Closed-walk bounds for the Γ-matrix Kitaev model on a four-coordinated tetragonal net, K = (1, 1)

Spins 3/2, each with five anticommuting Hermitian matrices Γ that square to 1, sit on an infinite four-coordinated tetragonal net. Its 3D cell has four sites (A1 to A4), and A4(0,0,−1) is A4 shifted by (0,0,−1) cells. Each cell's eight bonds form two symmetry classes:
class 1, K₁ = 1: A1–A2, A1–A4(0,0,−1), A2–A3, A3–A4 (making chains)
class 2, K₂ = 1: A1–A2(0,1,1), A1–A4(1,0,−2), A2–A3(1,0,1), A3–A4(0,−1,1) (making chains)
A site uses a different Γ for each of its bonds in H = Σ K ΓᵢΓⱼ. Bound the ground-state energy per site, e, without assuming a flux sector.

Bounds are rounded outwards (lower ones down, upper ones up). Gaps come from the printed bounds.

Kitaev's mapping turns H into free Majorana fermions with conserved bond signs uᵢⱼ = −uⱼᵢ = ±1. For the best signs, e = −⟨|ε|⟩/2, averaged over the eigenvalues ε of Mᵢⱼ = iKuᵢⱼ. Row sums show |ε| ≤ 4. The moments μₙ = ⟨εⁿ⟩ count closed walks, and odd loops cancel against their reverses. Let w₁, w₂ be the mean product of iu around these loops, from −1 (π flux) to 1:
w₁: A2–A3–A4–A3(0,1,−1)–A2(0,1,−1)–A3(1,1,0)–A4(1,0,1)–A3(1,0,1), four octagons a cell
w₂: A1–A2–A3(1,0,1)–A4(1,0,1)–A1(0,0,3)–A4(0,0,2)–A3(0,1,1)–A2(0,1,1), four octagons a cell
With ΣK² = 4 at A1,
  μ₂ = 4
  μ₄ = 28
  μ₆ = 232
  μ₈ = 2092 + 16w₁ + 16w₂
  μ₁₀ = 19864 + 480w₁ + 480w₂ + 240v
where −1 ≤ v ≤ 1 averages the 48 further loops a cell that 10 steps can trace.

Cauchy–Schwarz gives e ≥ −√μ₂/2 ≥ −1.0000. An even polynomial that touches t = |ε| from above at 1 and 3 uses more:
  171 + 235t² − 23t⁴ + t⁶ − 384t = (t − 1)²(t − 3)²(19 + 8t + t²) ≥ 0.
Averaging gives 384⟨|ε|⟩ ≤ 699 for any flux. So e ≥ −233/256 > −0.9102.

For a trial sector, take u = 1 along each bond as listed, but −1 on A3–A4, A1(0,1,0)–A4(0,1,−1), A1(0,1,0)–A2(0,2,1) and A2(0,1,0)–A3(1,1,1), repeated by (1,0,0), (0,2,0) and (0,0,1). Then w₁ = −1 and w₂ = −1, and this sector has μ₄ = 28 and μ₆ = 232. Hölder's inequality gives e ≤ −√(μ₂³/μ₄)/2 ≤ −0.7559, and polynomials under |ε| of degree 8, 12 and 32 give −0.8388, −0.8652 and −0.8841. An uncertified band sum is −0.8863.

Any even polynomial above |ε| on [0, 4] bounds e from below once every loop is given its worst flux. A linear program picks one of each degree, and Sturm's theorem checks it. An entry keeps the bound of an earlier polynomial, of the same or a lower degree, where that is higher. The last two columns describe the uncertified optimum, and like the gap they use the loop relations.
degree | loop types | e ≥ | with loop relations | relative gap to −0.8841 | touches at t | w₁, w₂
2 | 0 | −1.0000 | −1.0000 | 13% | 2.0 | –
4 | 0 | −0.9533 | −0.9533 | 7.8% | 1.7, 4.0 | –
6 | 0 | −0.9071 | −0.9071 | 2.6% | 1.2, 2.9 | –
8 | 2 | −0.9024 | −0.9024 | 2.1% | 1.1, 2.8, 4.0 | −1, −1
10 | 10 | −0.8977 | −0.8940 | 1.1% | 0.9, 2.2, 3.1 | −0.93, −0.93
12 | 33 | −0.8973 | −0.8928 | 0.98% | 0.9, 2.1, 3.1, 4.0 | −1, −1
14 | 178 | −0.8973 | −0.8907 | 0.75% | 0.8, 1.9, 2.8, 3.2 | −0.95, −0.95
The 3898 loop relations at degree 14 are among the linear inequalities that follow when two loops' signs fix that of a third.

The best lower bound is the table's entry for degree 14 with loop relations, from a separate polynomial that isn't printed. So −0.8907 ≤ e ≤ −0.8841. The 0.0066 between the bounds is too wide for this energy argument to fix the sign of w₁ or w₂.